A moment bootstrap for the Hubbard model on the simple cubic lattice at n = 1

Spin-½ electrons move on an infinite three-dimensional lattice. The bond vectors, in the lattice basis, are (1,0,0), (0,1,0), (0,0,1). Each site has six bonds.

  H = −Σ_bonds t T_ij + Σ_sites (U/2) q_i²,

with T_ij = Σ_σ (c†_iσ c_jσ + h.c.) and q_i = n_i − 1. Here t = 1 and U = 8. There is n = 1 electron per site, and e is the ground-state energy per site. Which families of operators raise the lower bound on e most?

Bounds on e are rounded outwards (lower ones down, upper ones up). Gaps and percentages come from the rounded bounds.

For any operators O_a, the matrix ⟨O_a† O_b⟩ is positive semidefinite. The expectation values (moments) of a ground state averaged over the symmetries of H, particle–hole included, obey this. So the least energy of all symmetric moments that do, and that have the given density, is a lower bound, which a sum of squares certifies. Sites are named by position, so 100 is the site at (1,0,0). The equation of motion
  [c↑(111), H] = −[c↑(011) + c↑(101) + c↑(110) + c↑(112) + c↑(121) + c↑(211)] + 8(n↓(111) − ½) c↑(111)
suggests which O to try.

Positive density matrices on single bonds, kept throughout, give e ≥ −4.3246. At that optimum the amplitudes g = ⟨c†_i↑ c_j↑⟩ around a site have Σg² = 6 × 0.4743² ≈ 1.350, above Pauli's limit ⟨n↑⟩(1 − ⟨n↑⟩) = 0.500 × 0.500 ≈ 0.250. Operators are taken from windows: those of radius 0 to 2, counted in bonds, around the sites 000 001 hold 2, 12 and 38 sites. Taking as O every c_i and c†_i in the largest window gives −2.0942. That optimum has Σg² = 6 × 0.1866² ≈ 0.209. The site is empty, spin up, spin down or doubly occupied with probabilities 0.018, 0.482, 0.482 and 0.018, for which Cauchy–Schwarz allows 0.482(√0.018 + √0.018)² ≈ 0.035, so no state has these moments. Adding b_iσ = (2n_i,−σ − 1)c_iσ gives −1.0485. With windows of radius 0, 1 and 2 this bound is −4.3246, −1.1623 and −1.0485.

Upper bounds come from trial states. Uncorrelated sites, filled at random so as to minimize just the on-site terms, have energy 0. A Hartree–Fock state in a doubled cell (local spins up to 0.43, hardly any net spin) gives e ≤ −0.6693. Separate rods holding 2/3 of the bonds, in matrix-product states of bond dimension 50, give e ≤ −0.5055. A gap is the distance from a lower bound to −0.6693, relative to the energy 0.6693 gained over the uncorrelated sites.

Each round now tries every remaining family and keeps the best. One-site operators fill the window of radius 2, and the others that of radius 1, which has 15 bonds. Here a pair i, j is a bond; l is two bonds from i; S is the spin. Adjoints and all spin components are included. The 4-site ρ is the density matrix of the sites 000 001 010 011. A ground state also has ⟨[H, O]⟩ = 0, which is tried for number-conserving O of low degree whose equation needs no new moments. Each entry is the rise of the rounded lower bound, in percent of the distance 0.3792 from −1.0485 to the upper bound, and 0 stands for anything under 0.05.
family | new moments at first | round 1 | round 2 | round 3 | round 4 | round 5 | round 6
{n_i, n_i², S_i, c†_i c_j} | 87 | 0 | 0 | 0 | 0 | 0 | 0.2
{c_i c_i, c_i c_j} | 32 | 0 | 0 | 0 | 0 | 0 | 0
q_i c_j | 39 | 6.8 | 0.2 | 0.2 | 0.1 | 0.2 | 0.2
S_i c_j | 50 | 25.9 | kept | kept | kept | kept | kept
c†_i c_j c_j | 39 | 0.8 | 0 | 0.1 | 0.2 | 0.2 | kept
{c†_i b_j, b†_i b_j} | 116 | 0 | 0 | 0 | 0 | 0 | 0
S_i b_j | 50 | 11.2 | 2.7 | 6.1 | kept | kept | kept
c†_i c_l | 103 | 0 | 0 | 0 | 0 | 0 | 0
c_i c_l | 57 | 0 | 0 | 0 | 0 | 0 | 0
S_i c_l | 183 | 1.6 | 4.0 | kept | kept | kept | kept
4-site ρ | 96 | 0 | 1.1 | 0.1 | 0.5 | kept | kept
⟨[H, O]⟩ = 0 | 0 | no equations | no equations | no equations | no equations | no equations | 0
Once S_i c_l is in, the gain from S_i b_j grows from 2.7% to 6.1%. Once S_i c_j is in, the gain from S_i c_l grows from 1.6% to 4.0%. Most of what S_i b_j offered in round 1 is also supplied by S_i c_j. Most of what q_i c_j offered in round 1 is also supplied by S_i c_j.

In the ladder each row adds to those above it. The last columns are some uncertified means at one optimum. Sums and limits use their unrounded values.
added | moments | largest matrix | seconds for this solve alone | lower bound | gap | q_i² | T_ij | S_i·S_j | Σg² | its Cauchy–Schwarz limit
bonds only | 7 | 4 | <0.1 | −4.3246 | 546% | 0.342 | 1.897 | −0.494 | 1.350 | 0.225
c_i | 15 | 38 | <0.1 | −2.0942 | 213% | 0.036 | 0.746 | −0.723 | 0.209 | 0.035
b_i | 29 | 76 | <0.1 | −1.0485 | 57% | 0.157 | 0.559 | −0.362 | 0.117 | 0.132
S_i c_j | 79 | 106 | 0.1 | −0.9501 | 42% | 0.181 | 0.558 | −0.188 | 0.117 | 0.148
S_i c_l | 284 | 166 | 0.6 | −0.9349 | 40% | 0.187 | 0.561 | −0.146 | 0.118 | 0.152
S_i b_j | 401 | 196 | 1 | −0.9117 | 36% | 0.193 | 0.562 | −0.152 | 0.118 | 0.156
4-site ρ | 483 | 196 | 2 | −0.9099 | 36% | 0.194 | 0.562 | −0.151 | 0.119 | 0.156
c†_i c_j c_j | 563 | 226 | 2 | −0.9092 | 36% | 0.194 | 0.562 | −0.152 | 0.118 | 0.156
{n_i, n_i², S_i, c†_i c_j} | 632 | 226 | 3 | −0.9084 | 36% | 0.194 | 0.562 | −0.154 | 0.118 | 0.157
all the others at once | 1149 | 257 | 8 | −0.9016 | 35% | 0.206 | 0.575 | −0.150 | 0.124 | 0.163
A spin with six neighbours has Σ_j S_i·S_j ≥ −2. In the row 'b_i', a site holds a spin with probability 0.844, which allows −1.688, yet the sum is −2.174. The later rows respect this to 0.01.

From the bound −0.9084 after round 6, leaving out c_i costs 0.2532; b_i costs 0.1444; S_i c_j costs 0.0378; S_i b_j costs 0.0255; S_i c_l costs 0.0249; 4-site ρ costs 0.0024; c†_i c_j c_j costs 0.0014; {n_i, n_i², S_i, c†_i c_j} costs 0.0008.

The gap 0.2323 of the best bound splits among the terms of H by the difference of their uncertified means:
term | coefficient per site | mean in the bound | in the best trial state | part of the gap
q_i² | 4 | 0.2059 | 0.1371 | −0.275
T_ij | −3 | 0.5750 | 0.4059 | 0.507

Result: −0.9016 ≤ e ≤ −0.6693, a gap of 35%.